An expectation value from energy bounds for a Coulomb-plus-cubic potential in four dimensions

(a) A particle in four dimensions has H = −∇² + V with V = r³/2 − 10/r (ħ²/2m = 1). E₀ is its lowest energy. Enclose ⟨r⟩₀, the average in the eigenstate of energy E₀.
(b) E₀ is its lowest energy with angular momentum ℓ = 1. The rest is as in (a).
(c) E₀ is its lowest energy with angular momentum ℓ = 2. The rest is as in (a).

Bounds are rounded outwards (lower ones down, upper ones up). Gaps and percentages come from the rounded numbers as printed.

(a) The ground state has no node, so work among radial states. Here ∇²ψ = ψ″ + 3ψ′/r, with weight r³.

If H + λO ≥ e, then E₀ + λ⟨O⟩₀ ≥ e. With an upper bound on E₀, each sign of λ bounds ⟨O⟩₀ from one side. Here O = r. Take ψ = (1 − 3r/10)φ with φ = e^(−3r), so that ψ′/φ = 9r/10 − 33/10. Averaging over the normalized φ², ⟨rⁿ⁺¹⟩/⟨rⁿ⟩ = (n + 4)/6, so ⟨1/r⟩ = 2, ⟨r⟩ = 2/3, ⟨r²⟩ = 5/9, ⟨r³⟩ = 5/9, ⟨r⁴⟩ = 35/54 and ⟨r⁵⟩ = 70/81. Then
  norm = ⟨9r²/100 − 3r/5 + 1⟩ = 1/20 − 2/5 + 1 = 13/20
  kinetic = ⟨81r²/100 − 297r/50 + 1089/100⟩ = 9/20 − 99/25 + 1089/100 = 369/50
  potential = ⟨9r⁵/200 − 3r⁴/10 + r³/2 − 9r/10 + 6 − 10/r⟩ = 7/180 − 7/36 + 5/18 − 3/5 + 6 − 20 = −1303/90
and E₀ ≤ (369/50 − 1303/90)/(13/20) = −6388/585 < −10.919. That decimal is used below.

For real W(r), integrating ‖ψ′ + Wψ‖² by parts gives H = A†A + U, with A = d/dr + W and U = V + div W − W², where div W = W′ + 3W/r (it is enough to treat ψ that vanish near r = 0). As A†A ≥ 0, H ≥ inf U, and a number lies under U if the difference can be written with no negative term.

With λ = 3, V becomes r³/2 + 3r − 10/r. For W = r/2 + 10/3,
  div W = 2 + 10/r and W² = r²/4 + 10r/3 + 100/9
  U = r³/2 − r²/4 − r/3 − 82/9
  U + 251/27 = r³/2 − r²/4 − r/3 + 5/27 = (r − 2/3)²(r/2 + 5/12) ≥ 0
so H + 3O ≥ −251/27 > −9.297. Hence ⟨O⟩₀ ≥ (−251/27 + 10.919)/3 = 43813/81000 > 0.540.

With λ = −3, V becomes r³/2 − 3r − 10/r. For W = 10/3 − 2r/5,
  div W = 10/r − 8/5 and W² = 4r²/25 − 8r/3 + 100/9
  U = r³/2 − 4r²/25 − r/3 − 572/45
  U + 103/8 = r³/2 − 4r²/25 − r/3 + 59/360 = (r − 1/2)²(r/2 + 13/80) + (71/400)(r − 5/6)² ≥ 0
so H − 3O ≥ −103/8 = −12.875. Hence ⟨O⟩₀ ≤ (−103/8 + 10.919)/(−3) = 163/250 = 0.652.

So 0.540 ≤ ⟨r⟩₀ ≤ 0.652, a gap of 40% of the observable's standard deviation (0.282). Numerically (uncertified) ⟨r⟩₀ ≈ 0.5808. On the same scale the lower bound misses it by 14%, and the upper by 25%.

(b) Writing ψ = rYf(r), with Y a spherical harmonic, makes f a radial function in 6 dimensions, with ∇²f = f″ + 5f′/r and weight r⁵.

Take f = (1 + 5r)φ with φ = e^(−7r/2), so that f′/φ = 3/2 − 35r/2. Averaging over the normalized φ², ⟨rⁿ⁺¹⟩/⟨rⁿ⟩ = (n + 6)/7, so ⟨1/r⟩ = 7/5, ⟨r⟩ = 6/7, ⟨r²⟩ = 6/7, ⟨r³⟩ = 48/49, ⟨r⁴⟩ = 432/343 and ⟨r⁵⟩ = 4320/2401. Then
  norm = ⟨25r² + 10r + 1⟩ = 150/7 + 60/7 + 1 = 31
  kinetic = ⟨1225r²/4 − 105r/2 + 9/4⟩ = 525/2 − 45 + 9/4 = 879/4
  potential = ⟨25r⁵/2 + 5r⁴ + r³/2 − 250r − 100 − 10/r⟩ = 54000/2401 + 2160/343 + 24/49 − 1500/7 − 100 − 14 = −717918/2401
and E₀ ≤ (879/4 − 717918/2401)/31 < −2.556. That decimal is used below.

For real W(r), integrating ‖f′ + Wf‖² by parts gives H = A†A + U, with A = d/dr + W and U = V + div W − W², where div W = W′ + 5W/r (it is enough to treat f that vanish near r = 0).

With λ = 3, V becomes r³/2 + 3r − 10/r. For W = r + 7/4 + 1/(12r),
  div W = 6 + 35/(4r) + 1/(3r²) and W² = r² + 7r/2 + 155/48 + 7/(24r) + 1/(144r²)
  U = r³/2 − r² − r/2 + 133/48 − 37/(24r) + 47/(144r²)
  r²(U − 8/15) = r⁵/2 − r⁴ − r³/2 + 179r²/80 − 37r/24 + 47/144 = (r − 1/2)²[(r − 5/4)²(r/2 + 2/3) + (1/12)(r − 23/16)²] + (121/5120)(r − 65/66)² ≥ 0
so H + 3O ≥ 8/15 > 0.533. Hence ⟨O⟩₀ ≥ (8/15 + 2.556)/3 = 2317/2250 > 1.029.

With λ = −3, V becomes r³/2 − 3r − 10/r. For W = 21r/20 + 39/(40r),
  div W = 63/10 + 39/(10r²) and W² = 441r²/400 + 819/400 + 1521/(1600r²)
  U = r³/2 − 441r²/400 − 3r + 1701/400 − 10/r + 4719/(1600r²)
  r²(U + 163/25) = r⁵/2 − 441r⁴/400 − 3r³ + 4309r²/400 − 10r + 4719/1600 = (r − 3/4)²[(r − 2)²(r/2 + 259/400) + (r − 161/100)² + 1837/30000] + 239r²/19200 + 13r/1600 ≥ 0
so H − 3O ≥ −163/25 = −6.52. Hence ⟨O⟩₀ ≤ (−163/25 + 2.556)/(−3) = 991/750 < 1.322.

So 1.029 ≤ ⟨r⟩₀ ≤ 1.322, a gap of 74% of the observable's standard deviation (0.394). Numerically (uncertified) ⟨r⟩₀ ≈ 1.1296. On the same scale the lower bound misses it by 26%, and the upper by 49%.

(c) Writing ψ = r²Yf(r), with Y a spherical harmonic, makes f a radial function in 8 dimensions, with ∇²f = f″ + 7f′/r and weight r⁷.

The state f = e^(−a²r²/2) has ⟨rⁿ⁺²⟩/⟨rⁿ⟩ = (n + 8)/(2a²) and ⟨r⟩ = 35√π/(32a), and kinetic energy 4a². So ⟨H⟩ = 4a² + 315√π/(128a³) − 25√π·a/8, which has a minimum near a = 1.29, and a = 4/3 gives E₀ ≤ 64/9 + 8505√π/8192 − 25√π/6 < 1.567. That decimal is used below.

For real W(r), integrating ‖f′ + Wf‖² by parts gives H = A†A + U, with A = d/dr + W and U = V + div W − W², where div W = W′ + 7W/r (it is enough to treat f that vanish near r = 0).

With λ = 3, V becomes r³/2 + 3r − 10/r. For W = r + 10/7,
  div W = 8 + 10/r and W² = r² + 20r/7 + 100/49
  U = r³/2 − r² + r/7 + 292/49
  U − 111/20 = r³/2 − r² + r/7 + 401/980 = (r − 5/4)²(r/2 + 137/608) + (15/608)(r − 213/140)² ≥ 0
so H + 3O ≥ 111/20 = 5.55. Hence ⟨O⟩₀ ≥ (111/20 − 1.567)/3 = 3983/3000 > 1.327.

With λ = −3, V becomes r³/2 − 3r − 10/r. For W = 7r/5 − 1 + 33/(25r),
  div W = 56/5 − 7/r + 198/(25r²) and W² = 49r²/25 − 14r/5 + 587/125 − 66/(25r) + 1089/(625r²)
  U = r³/2 − 49r²/25 − r/5 + 813/125 − 359/(25r) + 3861/(625r²)
  r²(U + 169/50) = r⁵/2 − 49r⁴/25 − r³/5 + 2471r²/250 − 359r/25 + 3861/625 = (r − 2)²[(1/2)r(r − 6/5)² + (31/25)(r − 69/62)² + 113/23250] + (7/300)(r − 4/5)² ≥ 0
so H − 3O ≥ −169/50 = −3.38. Hence ⟨O⟩₀ ≤ (−169/50 − 1.567)/(−3) = 1649/1000 = 1.649.

So 1.327 ≤ ⟨r⟩₀ ≤ 1.649, a gap of 78% of the observable's standard deviation (0.413). Numerically (uncertified) ⟨r⟩₀ ≈ 1.4927. On the same scale the lower bound misses it by 40%, and the upper by 38%.